Which solvable potential comes closest to a Woods–Saxon well?

In the continuum in three dimensions, H = −21∇² + V(r), in MeV and fm, with V(r) = −50/(1 + e^((r − 7)/0.5)). With n radial nodes, bound the levels (n = 0, ℓ = 3), (n = 1, ℓ = 2) and (n = 0, ℓ = 6) by pointwise comparison with solvable potentials. Errors, in brackets, are relative to the binding energy.

Bounds are rounded outwards (lower ones down, upper ones up). Errors and the gap come from the printed numbers.

Let U be V plus the centrifugal term. If U − W ≥ c everywhere, min–max puts each level above c plus W's level, and U − W ≤ c puts it below. Each c is proved in interval arithmetic, for rounded parameters. Only some of the forms tried are listed. On each side the last is the best, leaving aside any that barely improves on a simpler one. Errors are measured from the middle of the node count's interval.

For n = 0, ℓ = 3, U = −50/(1 + e^((r − 7)/0.5)) + 252/r², and a validated node count gives −29.80 < E < −29.79.
- The Coulomb form, W = 21[s(s − 1)/r² − b/r], has the level 21[−b²/(2n + 2s)²]. With s = 4 and b = 5.86: W = 252/r² − 123.06/r and U − W ≥ −25.27, tightest at r ≈ 5.5. Adding 21[−(5.86/8)²] ≈ −11.27 gives E ≥ −36.6 (23%).
- The Morse form, W = 21[α²b²(e^(−2α(r − s)) − 2e^(−α(r − s)))], has the level 21[−α²(b − n − ½)²] if b > n + ½, on the whole line, which only lowers it. With α = 0.25, s = 5.01 and b = 5.49: W = 39.55888125[e^(−0.5(r − 5.01)) − 2e^(−0.25(r − 5.01))] and U − W ≥ −0.29, tightest at r ≈ 2.5, 5.6 and ∞. Adding 21[−(0.25·4.99)²] ≈ −32.68 gives E ≥ −33.0 (11%).
- From below, the search found no gain from moving s away from 4 in the Coulomb form.
- Kratzer, with s = 17.8 and b = 121: W = 6279.84/r² − 2541/r and U − W ≤ 218.46, tightest at r ≈ 4.8 and 7.7. Adding 21[−(121/35.6)²] ≈ −242.60 gives E ≤ −24.1 (19%).
- The pseudoharmonic form, W = 21[s(s − 1)/r² + b²r²], has the level 21[b(4n + 2s + 1)]. With s = 7.36 and b = 0.28: W = 983.0016/r² + 1.6464r² and U − W ≤ −118.95, tightest at r ≈ 4.7 and 7.4. Adding 21[0.28·15.72] ≈ 92.43 gives E ≤ −26.5 (11%).
- The trigonometric Rosen–Morse form, W = 21[s(s − 1)α²/sin²(αr) − bα cot(αr)], has the level 21[−b²/(2n + 2s)² + α²(n + s)²] inside a wall at π/α. With α = 0.31, s = 4.97 and b = 0.00134: W = 39.81892929/sin²(0.31r) − 0.0087234 cot(0.31r) and U − W ≤ −78.22, tightest at r ≈ 4.4 and 6.9. Adding 21[1.5407² − (0.00134/9.94)²] ≈ 49.85 gives E ≤ −28.3 (5.0%).
The gap is 16%. This is how far the two best curves lie from U:
r | 3 | 4 | 5.1 | 6.1 | 7.2
probability inside r | 2% | 15% | 51% | 84% | 98%
Morse, below | 1.01 | 2.46 | 0.61 | 1.46 | 17.61
trigonometric Rosen–Morse, above | 5.72 | 0.42 | 0.82 | 2.12 | 0.91

For n = 1, ℓ = 2, U = −50/(1 + e^((r − 7)/0.5)) + 126/r², and a validated node count gives −18.49 < E < −18.48.
- Morse, with α = 0.27, s = 4.13 and b = 5.62: W = 48.35255796[e^(−0.54(r − 4.13)) − 2e^(−0.27(r − 4.13))] and U − W ≥ −0.12, tightest at r ≈ 1.8, 5.8 and ∞. Adding 21[−(0.27·4.12)²] ≈ −25.99 gives E ≥ −26.2 (42%).
- Oscillator, with s = 3 and b = 0.181: W = 126/r² + 0.687981r² and U − W ≤ −49.98, tightest at r ≈ 0 and 8.0. Adding 21[0.181·11] ≈ 41.81 gives E ≤ −8.1 (56%).
- Pseudoharmonic, with s = 3.92 and b = 0.219: W = 240.3744/r² + 1.007181r² and U − W ≤ −71.43, tightest at r ≈ 3.3 and 7.8. Adding 21[0.219·12.84] ≈ 59.05 gives E ≤ −12.3 (33%).
- Trigonometric Rosen–Morse, with α = 0.34, s = 3.2 and b = 0.104: W = 17.090304/sin²(0.34r) − 0.74256 cot(0.34r) and U − W ≤ −59.04, tightest at r ≈ 3.1 and 6.9. Adding 21[1.428² − (0.104/8.4)²] ≈ 42.82 gives E ≤ −16.2 (12%).

For n = 0, ℓ = 6, U = −50/(1 + e^((r − 7)/0.5)) + 882/r², and a validated node count gives −6.881 < E < −6.880.
- Morse, with α = 0.39, s = 5.59 and b = 2.5: W = 19.963125[e^(−0.78(r − 5.59)) − 2e^(−0.39(r − 5.59))] and U − W ≥ −0.017, tightest at r ≈ 6.0 and ∞. Adding 21[−(0.39·2)²] ≈ −12.776 gives E ≥ −12.80 (86%).
- Pseudoharmonic, with s = 11.3 and b = 0.328: W = 2444.19/r² + 2.259264r² and U − W ≤ −167.32, tightest at r ≈ 5.3 and 7.2. Adding 21[0.328·23.6] ≈ 162.557 gives E ≤ −4.76 (31%).
- Trigonometric Rosen–Morse, with α = 0.27, s = 8.8 and b = 0.204: W = 105.080976/sin²(0.27r) − 1.15668 cot(0.27r) and U − W ≤ −123.896, tightest at r ≈ 5.1 and 6.9. Adding 21[2.376² − (0.204/17.6)²] ≈ 118.550 gives E ≤ −5.34 (22%).

By these comparisons, the step from (n = 0, ℓ = 3) up to (n = 1, ℓ = 2) is between 2 and 17, which proves their order.